A moment hierarchy for spins 5/2 on a triangular orthobicupola

All 12 sites have spin s = 5/2. H = Σ J Sᵢ·Sⱼ over 24 bonds:
J = 1 on the path 1–2–…–6, 1–6, 1–7, 1–10, 2–7, 2–10, 3–8, 3–11, 4–8, 4–11, 5–9, 5–12, 6–9, 6–12, 7–8, 7–9, 8–9, 10–11, 10–12, 11–12
It has 2.2×10⁹ states and 12 site symmetries. Enclose its ground-state energy E₀.

Bounds, including those in the coupled state's steps, are rounded outwards (lower ones down, upper ones up). Gaps and percentages come from the printed bounds.

Luttinger–Tisza. As a matrix, J + diag(μ) ⪰ 0 for μ = 2.2 on {1…6} and 2.79 on {7…12}. Then H + ½Σ μSᵢ² is a sum of squares, and E₀ ≥ −½Σ μ s(s+1) = −½(6×2.2×8.75 + 6×2.79×8.75) ≥ −130.99. With s² instead, unentangled states have ⟨H⟩ ≥ −93.57.

Or split H into solvable pieces and their symmetry images, and add up the minima. S(A) sums the spins on the sites A:
  0.5 S₁·S(6,7,10) ≥ −0.5×(5/2)×(15/2 + 1) = −10.625 [6 images]
  0.25 S(1,2,7)² ≥ 0.25×(1/2)×(3/2) = 0.1875; likewise S(1,2,10)², S(3,4,8)², S(3,4,11)², S(5,6,9)² and S(5,6,12)²
  0.5 S(7,8,9)² ≥ 0.5×(1/2)×(3/2) = 0.375; likewise S(10,11,12)²
Pairs in several pieces get their full J: 2×0.5 = 1 on 1–2, 1–6, 1–7 (and pairs equivalent by symmetry). Subtract the squares' s(s+1) terms, 7.5×8.75 = 65.625. So E₀ ≥ −6×10.625 + 6×0.1875 + 2×0.375 − 65.625 = −127.5. Luttinger–Tisza's optimum would make 0.5 S₁·S(6,7,10) ≈ −12.1, below its minimum.

From above, couple spins of sizes a and b to c (a ⊗ b → c), step by step. In a coupled state Sᵢ acts as gᵢS(A) (projection theorem), with g = 1 at first. Joining A to B adds the energy K times the product S(A)·S(B), where K = Σ J gᵢgⱼ over the bonds between them:
  Align S(2,8,11) to 15/2: g = 1/3.
  Align S(6,7,10) to 15/2: g = 1/3.
  Align S(9,12) to 5: g = 1/2.
  S₁ with S(6,7,10), 5/2 ⊗ 15/2 → 5: product (30 − 8.75 − 63.75)/2 = −21.25, K = 3×1×(1/3) = 1, energy −21.25; g scales by (8.75 − 21.25)/30 = −5/12 and 17/12.
  S(1,6,7,10) with S(9,12), 5 ⊗ 5 → 5: product (30 − 30 − 30)/2 = −15, K = 4×1×(17/36)×(1/2) = 17/18, energy −85/6; g scales by 1/2 and 1/2.
  S(1,6,7,9,10,12) with S₄, 5 ⊗ 5/2 → 15/2: product (63.75 − 30 − 8.75)/2 = 12.5, K = 0, energy 0; g scales by (30 + 12.5)/63.75 = 2/3 and 1/3.
  S(1,4,6,7,9,10,12) with S₅, 15/2 ⊗ 5/2 → 5: product (30 − 63.75 − 8.75)/2 = −21.25, K = 1×(1/3) + 1×(17/108) + 2×1×(1/6) = 89/108, energy −7565/432; g scales by (63.75 − 21.25)/30 = 17/12 and −5/12.
  S(1,4,5,6,7,9,10,12) with S₃, 5 ⊗ 5/2 → 15/2: product (63.75 − 30 − 8.75)/2 = 12.5, K = 1×(17/36) = 17/36, energy 425/72; g scales by (30 + 12.5)/63.75 = 2/3 and 1/3.
  S(1,3…7,9,10,12) with S(2,8,11), 15/2 ⊗ 15/2 → 0: product (0 − 63.75 − 63.75)/2 = −63.75, K = 1×(−85/648)×(1/3) + 3×1×(1/3)×(1/3) + 2×1×(17/54)×(1/3) + 4×1×(289/1944)×(1/3) + 2×1×(17/108)×(1/3) = 4681/5832, energy < −51.168.
So E₀ ≤ −21.25 − 85/6 − 7565/432 + 425/72 − 51.168 < −98.19, with S = 0.

Matrix-product states of spin 0 keeping 10, 30, 100 and 300 multiplets (12 s) certify E₀ ≤ −103.50, −106.20, −106.69 and −106.71. From below, minimize ⟨H⟩ over moments that obey ⟨O†O⟩ ≥ 0 for O in a growing span of operators, and two commutator conditions that any ground state meets. Quadratics are Sᵢ·Sⱼ, Sᵢ×Sⱼ and the symmetric traceless tensors SᵢᵃSⱼᵇ (also with i = j). Gaps are relative to the best trial energy, −106.71:
  the identity and the 12 spins, which is Luttinger–Tisza with the best μ (10 moments, <0.1 s): E₀ ≥ −130.49, gap 22%
  + quadratics on the 24 bonds (117 moments, <0.1 s): E₀ ≥ −108.85, gap 2.0%
  + quadratics on 57 pairs within distance 2 (235 moments, 0.2 s): E₀ ≥ −107.77, gap 0.99%
  + quadratics on all 66 pairs (236 moments, 0.2 s): E₀ ≥ −107.72, gap 0.95%
  + ⟨[H, Sᵢ·Sⱼ×Sₖ]⟩ = 0 (236 moments, 0.1 s): E₀ ≥ −107.65, gap 0.88%
  + ⟨[O†, [H, O]]⟩ ≥ 0 (236 moments, 0.6 s): E₀ ≥ −107.48, gap 0.72%
  + Sᵢ(Sⱼ·Sₖ) and Sᵢ·Sⱼ×Sₖ on connected sites (1783 moments, 4 s): E₀ ≥ −106.88, gap 0.16%
So −8.907 ≤ E₀/12 ≤ −8.892. Entanglement gains at least −93.57 + 106.71 = 13.14, and the enclosure's width, 0.17, is 1.3% of that.

The quadratics gain 22.77 in reaching −107.72. That bound falls to −109.87 (9% of the gain lost) without Sᵢ·Sⱼ, falls to −125.28 (77% of the gain lost) without Sᵢ×Sⱼ and barely changes without the tensors.

Uncertified mean ⟨Sᵢ·Sⱼ⟩ in the last relaxation (trial state in brackets), for 57 of the 66 pairs:
  distance 1: 3.44 (3.57) on 3 pairs like 1–2, −7.19 (−7.19) on 3 pairs like 1–6, −6.19 (−6.22) on 12 pairs like 1–7, −3.55 (−3.54) on 6 pairs like 7–8
  distance 2: −2.42 (−2.52) on 6 pairs like 1–3, 0.54 (0.54) on 12 pairs like 1–8, 4.83 (4.85) on 12 pairs like 1–9
  distance 3: 1.46 (1.55) on 3 pairs like 1–4
The pieces' gap of 19% arises as the trial state's unrounded correlations give 0.5 S₁·S(6,7,10) ≈ −9.81 against −10.625, 0.25 S(1,2,7)² ≈ 2.1 against 0.1875 and 0.5 S(7,8,9)² ≈ 2.5 against 0.375.

With ⟨H⟩ at most the trial energy, quadratics and commutators certify that in any ground state ⟨Sᵢ·Sⱼ⟩, averaged over the 3 pairs like 1–2, is in [1.42, 4.29], out of [−8.75, 6.25]. Likewise S(S+1) ≤ 3, so the total spin is at most 1.